Adding strictly correlated electrons to 8 sites of a simple cubic lattice

A finite lattice model has any number of electrons, at most one per site. The sites are A (0,0,0), B (0,1,0), C (3,0,0), D (3,1,0), E (3,2,0), F (3,0,1), G (2,1,1), H (3,1,1). The screened pair energy 120 exp(−r/2)/r is rounded to w = 73, 42, 29, 22, 18, 14, 9, 8, 7, 5 at squared distances r² = 1, 2, 3, 4, 5, 6, 9, 10, 11, 13. For 0 ≤ x ≤ 0.7 the mean occupations are ρ = A x, B x, C 0.4, D 0.5, E 0.3, F 0.3 + x, G 0.7, H 0.5. A plan is a mixture of configurations (lists of occupied sites) with these means, and V(x) is the least mean repulsion of any plan.

The pair energies are
   B C  D  E  F  G  H
A 73 9  8  5  8 14  7
B    8  9  8  7 18  8
C      73 22 73 29 42
D         73 42 42 73
E            18 29 42
F               42 73
G                  73

Lower bounds. For a potential u on the sites, let c be the least of repulsion minus summed u over the 256 configurations. Averaging over a plan gives V(x) ≥ c + Σ u_i ρ_i(x), a line of slope u_A + u_B + u_F. Each u below is optimal at the stated x, and a configuration that attains c is in brackets.
1. At x = 0, u = (16, 18, 71, 103, 66, 84, 104, 134) has c = 88 − 253 = −165 (ADH) and Σuρ = 264.7 + 118x, so V ≥ 99.7 + 118x.
2. At x = 0.7, u = (102, 106, 152, 152, 93, 195, 167, 213) has c = 308 − 768 = −460 (ABCFH) and Σuρ = 446.6 + 403x, so V ≥ −13.4 + 403x.
3. Lines 1 and 2 cross at x ≈ 0.40, where u = (30, 34, 143, 144, 88, 169, 136, 188) has c = 174 − 497 = −323 (ACGH) and Σuρ = 395.5 + 233x, so V ≥ 72.5 + 233x.
4. Lines 1 and 3 cross at x ≈ 0.24, where u = (30, 33, 80, 112, 72, 106, 119, 156) has c = 127 − 338 = −211 (ACEH) and Σuρ = 302.7 + 169x, so V ≥ 91.7 + 169x.
5. Lines 2 and 3 cross at x ≈ 0.51, where u = (93, 97, 145, 142, 90, 188, 155, 203) has c = 249 − 671 = −422 (ABEFH) and Σuρ = 422.4 + 378x, so V ≥ 0.4 + 378x.
6. Lines 1 and 4 cross at x ≈ 0.16, where u = (24, 27, 77, 109, 72, 86, 113, 136) has c = 127 − 309 = −182 (ACEH) and Σuρ = 279.8 + 137x, so V ≥ 97.8 + 137x.
7. Lines 3 and 5 cross at x ≈ 0.50, where u = (32, 36, 145, 146, 90, 171, 138, 190) has c = 174 − 505 = −331 (ACGH) and Σuρ = 400.9 + 239x, so V ≥ 69.9 + 239x.
8. Lines 2 and 5 cross at x ≈ 0.55, where u = (100, 104, 152, 152, 93, 195, 165, 213) has c = 308 − 764 = −456 (ABCFH) and Σuρ = 445.2 + 399x, so V ≥ −10.8 + 399x.
9. Lines 1 and 6 cross at x = 0.1, where u = (21, 23, 76, 108, 71, 85, 109, 135) has c = 127 − 303 = −176 (ACEH) and Σuρ = 275 + 129x, so V ≥ 99 + 129x.
10. Lines 4 and 6 cross at x ≈ 0.19, where u = (27, 30, 77, 109, 72, 89, 116, 139) has c = 127 − 315 = −188 (ACEH) and Σuρ = 284.3 + 146x, so V ≥ 96.3 + 146x.
11. Lines 1 and 9 cross at x ≈ 0.06, where u = (20, 22, 75, 107, 70, 84, 108, 134) has c = 88 − 261 = −173 (ADH) and Σuρ = 272.3 + 126x, so V ≥ 99.3 + 126x.

Upper bounds. At both ends, and wherever the highest line changes, a plan attains it:
x = 0: 0.3 CEH + 0.3 DFG + 0.2 DG + 0.1 CGH + 0.1 GH costs 0.3·106 + 0.3·126 + 0.2·42 + 0.1·144 + 0.1·73 = 99.7.
Lines 1 and 11, x = 0.4/8 = 0.05: 0.25 DFG + 0.2 CEH + 0.2 CGH + 0.15 DG + 0.1 EFG + 0.05 ADH + 0.05 BDH costs 0.25·126 + 0.2·106 + 0.2·144 + 0.15·42 + 0.1·89 + 0.05·88 + 0.05·90 = 105.6.
Lines 11 and 9, x = 0.3/3 = 0.1: 0.3 DFG + 0.2 CGH + 0.1 ADH + 0.1 BDH + 0.1 CEG + 0.1 CEH + 0.1 EFG costs 0.3·126 + 0.2·144 + 0.1·88 + 0.1·90 + 0.1·80 + 0.1·106 + 0.1·89 = 111.9.
Lines 9 and 6, x = 1.2/8 = 0.15: 0.35 DFG + 0.2 CGH + 0.15 ACEH + 0.15 BDH + 0.1 EFG + 0.05 CEG costs 0.35·126 + 0.2·144 + 0.15·127 + 0.15·90 + 0.1·89 + 0.05·80 = 118.35.
Lines 6 and 10, x = 1.5/9 = 1/6: 11/30 DFG + 0.2 CGH + 2/15 ACEH + 0.1 BDH + 0.1 EFG + 1/15 BCEH + 1/30 ADG costs (11/30)·126 + 0.2·144 + (2/15)·127 + 0.1·90 + 0.1·89 + (1/15)·130 + (1/30)·64 = 3619/30.
Lines 10 and 4, x = 4.6/23 = 0.2: 0.5 DFG + 0.2 BCEH + 0.1 ACEH + 0.1 AGH + 0.1 CGH costs 0.5·126 + 0.2·130 + 0.1·127 + 0.1·94 + 0.1·144 = 125.5.
Lines 4 and 3, x = 19.2/64 = 0.3: 0.4 DFG + 0.2 ACGH + 0.2 BCEH + 0.1 ADFG + 0.1 BEFH costs 0.4·126 + 0.2·174 + 0.2·130 + 0.1·156 + 0.1·156 = 142.4.
Lines 3 and 7, x = 2.6/6 = 13/30: 7/30 ADFG + 0.2 ACGH + 2/15 BDFG + 2/15 BDFH + 2/15 CEFG + 0.1 BEFH + 1/15 BCEH costs (7/30)·156 + 0.2·174 + (2/15)·160 + (2/15)·212 + (2/15)·213 + 0.1·156 + (1/15)·130 = 2602/15.
Lines 7 and 5, x = 69.5/139 = 0.5: 0.3 ADFG + 0.2 ACGH + 0.2 BCEFH + 0.2 BDFG + 0.1 BEFH costs 0.3·156 + 0.2·174 + 0.2·301 + 0.2·160 + 0.1·156 = 189.4.
Lines 5 and 8, x = 11.2/21 = 8/15: 0.3 ADFG + 7/30 BCEFH + 0.2 BDFG + 1/6 ACGH + 1/15 ABEFH + 1/30 BFGH costs 0.3·156 + (7/30)·301 + 0.2·160 + (1/6)·174 + (1/15)·249 + (1/30)·221 = 202.
Lines 8 and 2, x = 2.6/4 = 0.65: 0.3 ABDFH + 0.3 ACEFG + 0.2 BDFG + 0.1 BFGH + 0.05 ACGH + 0.05 BCFGH costs 0.3·308 + 0.3·249 + 0.2·160 + 0.1·221 + 0.05·174 + 0.05·373 = 248.55.
x = 0.7: 0.3 ABDFH + 0.3 ACEFG + 0.2 BDFG + 0.1 ABFGH + 0.1 BCFGH costs 0.3·308 + 0.3·249 + 0.2·160 + 0.1·323 + 0.1·373 = 268.7.
Mixing neighbouring plans attains it in between, so V is exact throughout. Its greatest sag below its end-to-end chord is 31.01, and relative to that the largest gap was 59% with 2 lines, 13% with 3, 3.8% with 4, 3.5% with 5, 1.3% with 6 to 8, 0.70% with 9 and 0.35% with 10.

At a kink two potentials are optimal, so their difference stops a combination of counts n from fluctuating:
x | slope | in every optimal plan
0.05 | 118 → 126 | n(ABCDEG) = 2
0.1 | 126 → 129 | n(ABCDEFGH) = 3
0.15 | 129 → 137 | 4n(BG) + 3n(A) + n(CDEFH) = 6, and also n(ABG) = 1
1/6 | 137 → 146 | n(ABFGH) = 2
0.2 | 146 → 169 | 17n(FH) + 3n(ABCDG) = 23
0.3 | 169 → 233 | 63n(CF) + 32n(DH) + 17n(G) + 16n(E) + n(B) = 112, and also n(BG) = 1
13/30 | 233 → 239 | n(ABCDEFGH) = 4
0.5 | 239 → 378 | 61n(AB) + 17n(FG) + 13n(H) − 4n(D) = 91, and also n(AB) = 1
8/15 | 378 → 399 | 10n(DGH) + 7n(ABCF) + 3n(E) = 34, and also n(ABCDFGH) = 4
0.65 | 399 → 403 | n(ABG) = 2
For any bias b between 239 and 378, V(x) − bx is least at x = 0.5. Of the slope's overall rise of 285, the kinks where the total number is sharp carry 3 at x = 0.1 (three electrons) and 6 at x = 13/30 (four electrons).